Building Bazley's bound for ¹Σ⁺, ³Σ⁺ and ³Π in Li₂⁴⁺ beside a charge −1/2 (line, R = 0.6 bohr)

Two electrons move in the continuum around fixed point charges: Li(1), Li(2) and X lie on a line in that order, with spacing R, where R = 0.6. In atomic units Ĥ = h₁ + h₂ + 1/r₁₂, with h = −∇²/2 − 3/r_Li(1) − 3/r_Li(2) + (1/2)/r_X. Energies omit the Coulomb energy among the centres, −(3/2)/0.6 + 9/0.6 − (3/2)/1.2 = 11.25. The point group is C∞v, of whose rotations about the z axis only multiples of 45° are used to sort the states. In each of the sectors ¹Σ⁺ (totally symmetric), ³Σ⁺ and ³Π (transforming like x), the levels are E₀ ≤ E₁ ≤ …, with each multiplet counted once. Which configurations carry the lower bound on E₀?

Bounds are rounded outwards (lower ones down, upper ones up). Gaps and percentages come from the printed numbers.

The states of h below −1.3 are counted by the eigenvalues above 1 of its Birman–Schwinger kernel. Expanding that in 1518 Sturmians, with a bound on the rest, shows that eigenvalue number 15 is at most 0.911, so there are only 14: 6×σ + 3×π + δ. Gaussian orbitals |i⟩ approximate those, and 3×π + 5×σ + δ more, marked °, allow for correlation. Bounds on their residuals prove h ≥ Σ eᵢ|i⟩⟨i| − 1.3(1 − P), where P projects on all 27. These are the main ones used below, with their radius about the centre of |charge|, their mean inverse distance from each kind of centre (which shows where they sit) and their e:

orbital | √⟨r²⟩ | ⟨1/r_Li(1)⟩ | ⟨1/r_Li(2)⟩ | ⟨1/r_X⟩ | e
1σ | 0.500 | 2.79 | 2.61 | 1.12 | −9.832
2σ | 0.750 | 2.11 | 2.23 | 1.27 | −5.222
1π | 1.09 | 1.18 | 1.15 | 0.83 | −3.519
3σ | 1.51 | 0.99 | 0.88 | 0.72 | −2.967
4σ | 2.1 | 0.73 | 0.76 | 0.58 | −1.979
2π | 2.0 | 0.64 | 0.64 | 0.60 | −1.716
3π | 2.6 | 0.55 | 0.54 | 0.47 | −1.596
6σ | 3.1 | 0.49 | 0.45 | 0.40 | −1.424
4π° | 2.4 | 0.71 | 0.71 | 0.58 | −0.628
7σ° | 1.7 | 1.39 | 1.02 | 0.61 | −0.600
8σ° | 2.3 | 0.91 | 0.79 | 0.61 | −0.490
9σ° | 1.6 | 1.57 | 2.60 | 1.28 | −0.198
5π° | 1.2 | 1.41 | 1.56 | 1.01 | −0.122
6π° | 0.88 | 2.22 | 1.80 | 0.92 | 4.149
10σ° | 0.73 | 2.28 | 3.14 | 1.24 | 4.379
11σ° | 0.80 | 4.58 | 2.22 | 0.93 | 6.014

Without repulsion a configuration has its bare energy, the sum of its e. A state with an electron outside P is only known to lie above −9.832 − 1.3 = −11.132, a ceiling on every bound from these orbitals. Bazley's projection restores part of the repulsion: by Cauchy–Schwarz, 1/r₁₂ is at least the operator that is (Q r₁₂ Q)⁻¹ on a set Q of configurations and 0 elsewhere, so that replacement lowers every level. A bound is set either by an eigenvalue of the matrix inside Q or by something left outside. Q starts from the lowest configuration. Each later step adds the lowest one outside if that holds the bound down, and otherwise the one that gains most at that step. The first few give a certificate: with their bare energies D on a diagonal and a rounded matrix M ≥ Q r₁₂ Q, completing squares in D + M⁻¹ − x leaves as many negative ones as there are eigenvalues below x. That is done with the exact M⁻¹ and shown rounded, without terms under 0.0005, and rounding M and x can leave it a little below the table's row for the same configurations. The conclusions use each table's last row, and not these short certificates.

¹Σ⁺ has 11·12/2 (σ⊗σ) + 6·7/2 (π⊗π) + 2·3/2 (δ⊗δ) = 90 configurations. From above, 256 correlated Gaussians give −17.6774, which leaves 1.9866 to recover from bare (1σ)².

added to Q | its bare energy | bound set by | E₀ ≥ | recovered
(1σ)² | −9.832 − 9.832 = −19.664 | Q's matrix | −18.077 | 79.9%
(2σ)² | −5.222 − 5.222 = −10.444 | Q's matrix | −18.036 | 81.9%
1σ 3σ | −9.832 − 2.967 = −12.799 | Q's matrix | −17.999 | 83.8%
1σ 11σ° | −9.832 + 6.014 = −3.818 | Q's matrix | −17.981 | 84.7%
1σ 9σ° | −9.832 − 0.198 = −10.030 | Q's matrix | −17.967 | 85.4%
1σ 6σ | −9.832 − 1.424 = −11.256 | Q's matrix | −17.947 | 86.4%
1σ 8σ° | −9.832 − 0.490 = −10.322 | Q's matrix | −17.928 | 87.4%
all 90 |  | Q's matrix | −17.777 | 95.0%

For the first three, with x = −18.003:

rows of M | rows of M⁻¹, to four decimals | diagonal of D + M⁻¹ − x
0.631  −0.130  −0.161 | 1.6728  0.2147  0.1716 | 0.0118
−0.130  0.941  0.090 | 0.2147  1.0966  −0.0440 | 8.6556
−0.161  0.090  1.457 | 0.1716  −0.0440  0.7080 | 5.9120

The quadratic form is about 8.656(v₂ + 0.025v₁ − 0.005v₃)² + 5.912(v₃ + 0.029v₁)² + 0.0014v₁². Outside Q nothing is below 1σ 2σ at −15.054, so E₀ ≥ −18.003, against the table's −17.999.

³Σ⁺ has 11·10/2 (σ⊗σ) + 6·5/2 (π⊗π) + 2·1/2 (δ⊗δ) = 71 configurations. From above, 256 correlated Gaussians give −13.8413, which leaves 1.2127 to recover from bare 1σ 2σ.

added to Q | its bare energy | bound set by | E₀ ≥ | recovered
1σ 2σ | −9.832 − 5.222 = −15.054 | Q's matrix | −13.987 | 88.0%
2σ 3σ | −5.222 − 2.967 = −8.189 | Q's matrix | −13.971 | 89.3%
1σ 4σ | −9.832 − 1.979 = −11.811 | Q's matrix | −13.958 | 90.4%
2σ 10σ° | −5.222 + 4.379 = −0.843 | Q's matrix | −13.947 | 91.3%
1σ 9σ° | −9.832 − 0.198 = −10.030 | Q's matrix | −13.936 | 92.2%
1σ 7σ° | −9.832 − 0.600 = −10.432 | Q's matrix | −13.924 | 93.2%
2σ 9σ° | −5.222 − 0.198 = −5.420 | Q's matrix | −13.916 | 93.8%
all 71 |  | Q's matrix | −13.861 | 98.4%

For the first three, with x = −13.961:

rows of M | rows of M⁻¹, to four decimals | diagonal of D + M⁻¹ − x
0.938  −0.157  −0.169 | 1.0987  0.1009  0.0874 | 0.0057
−0.157  1.602  0.125 | 0.1009  0.6366  −0.0316 | 6.4086
−0.169  0.125  1.980 | 0.0874  −0.0316  0.5145 | 2.6645

The quadratic form is about 6.409(v₂ + 0.016v₁ − 0.005v₃)² + 2.664(v₃ + 0.033v₁)² + 0.0012v₁². Outside Q nothing is below 1σ 3σ at −12.799, so E₀ ≥ −13.961, against the table's −13.958.

³Π has 11·6 (σ⊗π) + 6·2 (π⊗δ) = 78 configurations. From above, 256 correlated Gaussians give −12.3662, which leaves 0.9848 to recover from bare 1σ 1π.

added to Q | its bare energy | bound set by | E₀ ≥ | recovered
1σ 1π | −9.832 − 3.519 = −13.351 | Q's matrix | −12.481 | 88.3%
1σ 3π | −9.832 − 1.596 = −11.428 | Q's matrix | −12.461 | 90.4%
1σ 4π° | −9.832 − 0.628 = −10.460 | Q's matrix | −12.442 | 92.3%
1π 3σ | −3.519 − 2.967 = −6.486 | Q's matrix | −12.433 | 93.2%
1σ 6π° | −9.832 + 4.149 = −5.683 | Q's matrix | −12.424 | 94.1%
2σ 5π° | −5.222 − 0.122 = −5.344 | Q's matrix | −12.420 | 94.5%
2σ 2π | −5.222 − 1.716 = −6.938 | Q's matrix | −12.416 | 94.9%
all 78 |  | Q's matrix | −12.377 | 98.9%

For the first three, with x = −12.444:

rows of M | rows of M⁻¹, to four decimals | diagonal of D + M⁻¹ − x
1.150  −0.294  −0.179 | 0.9286  0.1512  0.1306 | 0.0216
−0.294  2.451  −0.747 | 0.1512  0.4813  0.1809 | 1.4973
−0.179  −0.747  2.137 | 0.1306  0.1809  0.5421 | 2.5261

The quadratic form is about 2.526(v₃ + 0.052v₁ + 0.072v₂)² + 1.484(v₂ + 0.096v₁)² + 0.0012v₁². Outside Q nothing is below 1σ 2π at −11.548, so E₀ ≥ −12.444, against the table's −12.442.

Taking out of the full Q every configuration with an orbital of one symmetry lowers the bounds by:

orbitals | ¹Σ⁺ | ³Σ⁺ | ³Π
σ | 1.887 (to bare (1σ)²) | 1.193 (to bare 1σ 2σ) | 0.974 (to bare 1σ 1π)
π | 0.064 | 0.013 | 0.974 (to bare 1σ 1π)
δ | 0.002 | under 0.001 | 0.012

The full bounds took 10 s. In the vector that attains each (uncertified), the slack comes from the projected repulsion and from replacing h by e. Those two parts reach from the unrounded bound up to that vector's own true energy, and so need not add up to the gap to the Gaussians' upper bound. That gap is also given relative to the ionization energy (the ion's ground energy, from a separate trial function, less this level's upper bound: −9.831 + 17.677 = 7.846 for ¹Σ⁺, −9.831 + 13.841 = 4.010 for ³Σ⁺, −9.831 + 12.366 = 2.535 for ³Π).

sector | leading weights | true − projected repulsion | ⟨h₁ + h₂⟩ − bare | gap
¹Σ⁺ | (1σ)² 0.993, 1σ 3σ 0.0030, (2σ)² 0.0013 | 1.9275 − 1.8228 = 0.1047 | 0.0040 | 0.0996 (1.3%)
³Σ⁺ | 1σ 2σ 0.994, 1σ 4σ 0.0028, 1σ 9σ° 0.00078 | 1.1807 − 1.1641 = 0.0166 | 0.0076 | 0.0197 (0.49%)
³Π | 1σ 1π 0.981, 1σ 3π 0.013, 1σ 4π° 0.0031 | 0.9391 − 0.9297 = 0.0094 | 0.0031 | 0.0108 (0.43%)